How low can the lattice energy of rigid-ion Ca₂Nb₂O₇ be, over all crystal structures?

Ions are modelled as classical hard spheres with central point charges: Ca²⁺ of radius 1 Å, Nb⁵⁺ of radius 0.65 Å and O²⁻ of radius 1.4 Å. Two ions that don't overlap have the energy Z_i Z_j/r, with r in Å, so the unit is e²/(4πε₀ Å), about 14.4 eV. The radii only define a model, which needn't reproduce a real compound. Bound E₀, the infimum of the Ewald energy per formula unit over all periodic arrangements with the composition Ca₂Nb₂O₇, at any density and with any cell.

Bounds are rounded outwards (lower ones down, upper ones up). Gaps come from the printed bounds.

Onsager spreads each charge over its ion's surface. By Newton's theorem no pair energy changes, and the total with the self-energies Z²/(2R) is a nonnegative field energy. So E₀ ≥ −(8/1 + 50/0.65 + 28/1.4)/2 ≈ −(8 + 76.9231 + 20)/2 ≥ −52.5. Shells of like sign may overlap, since that only lowers their repulsion. So the cations' shells can grow by δ if the anions' shrink by δ. The best δ solves 8/(1 + δ)² + 50/(0.65 + δ)² = 28/(1.4 − δ)², and δ = 0.55 gives E₀ ≥ −(8/1.55 + 50/1.2 + 28/0.85)/2 ≈ −(5.1613 + 41.6667 + 32.9412)/2 ≥ −39.89.

The contact distances are Ca–Ca 2, Ca–Nb 1.65, Ca–O 2.4, Nb–Nb 1.3, Nb–O 2.05, O–O 2.8, and the radius ratios are 0.71 and 0.46. Each structure type (or its antitype) below has its free parameters tuned within a range and is shrunk until ions touch. Only the nearest shells are listed.
type | O around Ca | O around Nb | touching, to 0.5% | volume (Å³) | E, at most
pyrochlore | 2 at 2.40, 6 at 2.93 | 6 at 2.05, 6 at 3.90 | Ca–O, Nb–O, O–O | 171 | −31.84
The first is Fd-3m (origin choice 1) with a = 11.09, Ca at (5/8, 5/8, 5/8), Nb at (1/8, 1/8, 1/8), O at (0.179, 0, 0) and (1/2, 1/2, 1/2).
The pyrochlore type lies 8.05 above the better smearing bound. No shells overlap in it, so all of that is field energy.

More generally, replace each pair energy by a smooth h_ij(r) that is no larger beyond contact. If the matrix of Fourier transforms ĥ_ij(k) is positive semidefinite, the sum of h over all pairs and self-pairs is a sum of squares over k, so E₀ ≥ −[2h_CaCa(0) + 2h_NbNb(0) + 7h_OO(0)]/2. A semidefinite program takes h_ij as a Gaussian-smoothed pair energy plus a polynomial in r² times a Gaussian, and interval arithmetic verifies it. Its dual is the relaxed optimum, a set of neighbour shells (uncertified, and counted only above 0.02 neighbours) that no crystal need have. Gaps are relative to the best lattice energy found.
method | O touching Ca | O touching Nb | h_CaCa(0), h_NbNb(0), h_OO(0) | lower bound | gap | seconds (per Gaussian width)
ionic radii | – | – | 4.000, 38.462, 2.857 | −52.5 | 65% | –
shifted radii | – | – | 2.581, 20.833, 4.706 | −39.89 | 25% | –
degree 3 | 0 | 11 | 2.133, 16.037, 4.830 | −35.08 | 10% | 0.4
degree 7 | 3.14 | 8.55 | 2.049, 15.641, 4.626 | −33.89 | 6.4% | 2.2
degree 15 | 3.18 | 8.44 | 2.048, 15.627, 4.610 | −33.81 | 6.2% | 3.9
degree 23 | 3.19 | 8.43 | 2.049, 15.628, 4.609 | −33.81 | 6.2% | 9.9
So −33.81 ≤ E₀ ≤ −31.84.

nearest shells | relaxed optimum | pyrochlore type
Ca around Ca | 4.2 at 6.46 | 6 at 3.92, 12 at 6.79
Nb around Ca | 4.34 at 3.88, 4.9 at 6.10 | 6 at 3.92, 6 at 5.55
O around Ca | 3.19 at 2.40, 6.71 at 4.13 | 2 at 2.40, 6 at 2.93
Nb around Nb | 11.4 at 3.54, 0.74 at 4.28 | 6 at 3.92, 12 at 6.79
O around Nb | 8.43 at 2.05, 20.3 at 3.76 | 6 at 2.05, 6 at 3.90
O around O | 12.1 at 2.80, 11.6 at 4.20 | 3.43 at 2.81, 3.43 at 2.99
Without the hard cores between like charges, the bound falls to −35.72, and the optimum has O–O pairs at 2.27.